Temple and Schur bounds for Cu₆ as a ring of 6 with second-neighbour bonds

All 6 sites are Cu²⁺ (s = 1/2). H = Σ J Sᵢ·Sⱼ over 12 bonds (model values, cm⁻¹):
J = 34 on 3–5
J = 30 on 1–2, 1–3, 1–5, 1–6, 2–3, 2–4, 2–6, 4–5, 4–6, 5–6
J = 20 on 3–4
Bound E(S), the lowest energy of total spin S, and find the ground state's spin.

Bounds are rounded outwards (lower ones down, upper ones up), and the terms of Schur's sum are rounded up. Errors and differences come from the printed numbers.

With S(…) summing spins, H is H₀ = 30 S(1,4)·S(3,6) + 30 S(1,3,4,6)·S(2,5) plus V = −10 S₃·S₄ + 4 S₃·S₅. If S(1,4), S(3,6), S(1,3,4,6) and S(2,5) have spins a, b, c and d, H₀ has Kambe's levels ε = −15 a(a+1) − 15 b(b+1) − 15 d(d+1) + 15 S(S+1). Piece by piece,
  −10 S₃·S₄ ≥ −10×(1/2)×(1/2) = −2.5
  4 S₃·S₅ ≥ −4×(1/2)×(1/2 + 1) = −3
So V ≥ −2.5 − 3 = −5.5.

By Weyl, a sector's nth level is at least its nth ε − 5.5; ρ is this bound for n = 2. Its first Kambe state has ⟨H⟩ = η ≥ E, where each bond of V adds J × projection factors × the dot product of the groups it joins. V's squared elements w to other states follow from 6j symbols, and only nonzero ones are listed. Temple gives E ≥ η − Σw/(ρ − η) if η < ρ. The Schur complement gives E ≥ L if L < ρ and Σ w/(ε − 5.5 − L) ≤ η − L.

S = 0, 5 multiplets: (a, b, c, d) = (1, 1, 1, 1) at ε = −90, (1, 1, 0, 0) at −60, (0, 1, 1, 1) at −60, (1, 0, 1, 1) at −60, …
  η = −90 − 10×(1/2)×(1/2)×(−1) + 4×(1/4)×(1/2)×(−2) = −88.5, and ρ = −65.5.
  To (1, 1, 0, 0) at −60: w = 4²×1/8 = 2
  To (0, 1, 1, 1) at −60: w = 10²×1/8 = 12.5
  To (1, 0, 1, 1) at −60: w = (−10 − 4)²×1/8 = 24.5
  Temple: E ≥ −88.5 − 39/23 ≥ −90.20.
  Schur: L = −90.09 works, as 2/24.59 + 12.5/24.59 + 24.5/24.59 ≤ 0.0814 + 0.5084 + 0.9964 = 1.5862 ≤ 1.59.

S = 1, 9 multiplets: (a, b, c, d) = (1, 1, 0, 1) at ε = −60, (1, 1, 1, 1) at −60, (1, 1, 2, 1) at −60, (0, 1, 1, 1) at −30, …
  η = −60 − 10×(1/2)×(1/2)×(−2) + 0 = −55. The lowest ε is degenerate, so Weyl's E ≥ −65.5 stands.

Diagonalization certifies −89.74808 ≤ E(0) ≤ −89.74807. Errors from that upper end, relative to η − E ≈ −88.5 + 89.74807 = 1.24807, with Schur and Ritz keeping the lowest Kambe states exactly:
  Weyl: ≥ −95.5 (461%)
  Temple: ≥ −90.20 (36%)
  1 state: ≥ −90.09 (27%), ≤ −88.5 (100%)
  4 states: ≥ −89.74808 (<0.01%), ≤ −89.74807 (<0.01%)
Second-order perturbation theory, −88.5 − 2/30 − 12.5/30 − 24.5/30 ≈ −89.800, is too low by 4.2% of η − E.

For other spins Weyl gives E(2) ≥ −5.5 from (1, 1, 1, 1), E(3) ≥ 84.5 from (1, 1, 2, 1). So S = 0 is lowest, by between −65.5 + 89.74807 = 24.24807 and −55 + 89.74808 = 34.74808 cm⁻¹.